Width of the second band of the optical superlattice −0.5 cos 2x + cos 4x + 1.5 cos 6x

An atom on the infinite line has H = −d²/dx² + V with V = −0.5 cos 2x + cos 4x + 1.5 cos 6x, of period π, in recoil units. Bound the width of band 2, counting the lowest as 1.

Bounds are rounded outwards (lower ones down, upper ones up). Percentages, and bounds on the width for this V, come from the printed numbers.

V is even, so by Floquet theory gap n lies between the levels aₙ and bₙ that grow out of cos nx and sin nx. Band 2 runs from max(a₁, b₁) to min(a₂, b₂), and bounding all four as below shows that these are b₁ and b₂. Subdividing the period proves V ≥ v = −2.31, against −3 from the amplitudes alone.

b₁ is the lowest level among sin x, sin 3x, sin 5x, …, where
V sin x = 0.25 sin x − 0.75 sin 3x − 0.25 sin 5x + 0.75 sin 7x
V sin 3x = −0.75 sin x − 0.75 sin 3x − 0.25 sin 5x + 0.5 sin 7x + 0.75 sin 9x
V sin 5x = −0.25 sin x − 0.25 sin 3x − 0.25 sin 7x + 0.5 sin 9x + 0.75 sin 11x
Twice the mean of f(H − E)g, for f and g up to sin 5x, is the matrix

  [1.25 − E, −0.75, −0.25]
  [−0.75, 8.25 − E, −0.25]
  [−0.25, −0.25, 25 − E]

At E = 1.168 its pivots in Gaussian elimination (exact in sign) are 0.0820, 0.222 and −5.88. As one is negative, min–max gives b₁ < 1.168. On the omitted waves H − E ≥ q² + v − E, where q ≥ 7 is the wave number. So the Schur complement is at least the matrix minus Σ uuᵀ/(q² + v − E), with u each wave's column of couplings. For the lower bound take E = 1.153:

omitted | u | denominator
sin 7x | (0.75, 0.5, −0.25) | 49 − 2.31 − 1.153 = 45.537
sin 9x | (0, 0.75, 0.5) | 81 − 2.31 − 1.153 = 77.537
sin 11x | (0, 0, 0.75) | 121 − 2.31 − 1.153 = 117.537

The entries that change are
(1, 1): 0.097 − 0.5625/45.537 ≈ 0.084647
(1, 2): −0.75 − 0.375/45.537 ≈ −0.758235
(1, 3): −0.25 + 0.1875/45.537 ≈ −0.245882
(2, 2): 7.097 − 0.25/45.537 − 0.5625/77.537 ≈ 7.084255
(2, 3): −0.25 + 0.125/45.537 − 0.375/77.537 ≈ −0.252091
(3, 3): 23.847 − 0.0625/45.537 − 0.25/77.537 − 0.5625/117.537 ≈ 23.837617

The pivots become 0.0846, 0.292 and 2.51. As none is negative, b₁ ≥ 1.153.

b₂ is the lowest level among sin 2x, sin 4x, sin 6x, …, where
V sin 2x = −0.5 sin 2x − sin 4x + 0.5 sin 6x + 0.75 sin 8x
V sin 4x = −sin 2x − 0.25 sin 6x + 0.5 sin 8x + 0.75 sin 10x
V sin 6x = 0.5 sin 2x − 0.25 sin 4x − 0.25 sin 8x + 0.5 sin 10x + 0.75 sin 12x
Up to sin 6x the matrix is

  [3.5 − E, −1, 0.5]
  [−1, 16 − E, −0.25]
  [0.5, −0.25, 36 − E]

At E = 3.414 its pivots are 0.0860, 0.958 and −2.63. As one is negative, b₂ < 3.414. For the lower bound take E = 3.402:

omitted | u | denominator
sin 8x | (0.75, 0.5, −0.25) | 64 − 2.31 − 3.402 = 58.288
sin 10x | (0, 0.75, 0.5) | 100 − 2.31 − 3.402 = 94.288
sin 12x | (0, 0, 0.75) | 144 − 2.31 − 3.402 = 138.288

The entries that change are
(1, 1): 0.098 − 0.5625/58.288 ≈ 0.0883496
(1, 2): −1 − 0.375/58.288 ≈ −1.0064336
(1, 3): 0.5 + 0.1875/58.288 ≈ 0.5032168
(2, 2): 12.598 − 0.25/58.288 − 0.5625/94.288 ≈ 12.5877452
(2, 3): −0.25 + 0.125/58.288 − 0.375/94.288 ≈ −0.2518327
(3, 3): 32.598 − 0.0625/58.288 − 0.25/94.288 − 0.5625/138.288 ≈ 32.5902087

The pivots become 0.0883, 1.12 and 2.98. As none is negative, b₂ ≥ 3.402.

So 2.234 ≤ b₂ − b₁ ≤ 2.261. With other numbers of waves in each sector:

waves | b₁ | b₂ | uncertainty/width | time
1 | [1.13, 1.26] | [3.38, 3.51] | 12% | 2 ms
2 | [1.152, 1.171] | [3.402, 3.421] | 1.7% | 2 ms
3 | [1.153, 1.168] | [3.402, 3.414] | 1.2% | 2 ms
4 | [1.15402, 1.15414] | [3.403118, 3.403154] | 0.0069% | 2 ms
5 | [1.1540289, 1.1540300] | [3.4031194, 3.4031223] | 0.00018% | 2 ms

The width therefore lies in [2.2490894, 2.2490934], about 75% of the free value 4 − 1. Against b₂ ≈ 3.403120 (from a more precise calculation), the upper bound from three waves, 3.413475, is 0.010355 too high and the lower one, 3.402715, is 0.000405 too low. Using the smallest denominator throughout would leave it 0.000424 too low. Aronszajn's projection of V − v on the same waves leaves it 0.000240 too low.

A band's Wannier function is centred on x = 0 if its two edges have the same parity, and on π/2 otherwise (Kohn, Zak). Certified with up to 24 waves, and rounded outwards:

band | bottom | top | centre
1 | a₀ ≥ −0.097 | a₁ ≤ 0.667 | 0
2 | b₁ ≥ 1.154 | b₂ ≤ 3.404 | 0
3 | a₂ ≥ 4.496 | b₃ ≤ 8.315 | π/2
4 | a₃ ≥ 9.738 | a₄ ≤ 16.038 | 0

Changing one amplitude:

amplitude of cos 6x | width of band 2
−1.5 | [2.35, 2.36]
0 | [2.31, 2.32]
0.75 | [2.28, 2.29]
1.5 | [2.24, 2.25]
3 | [2.14, 2.15]
4.5 | [2.01, 2.02]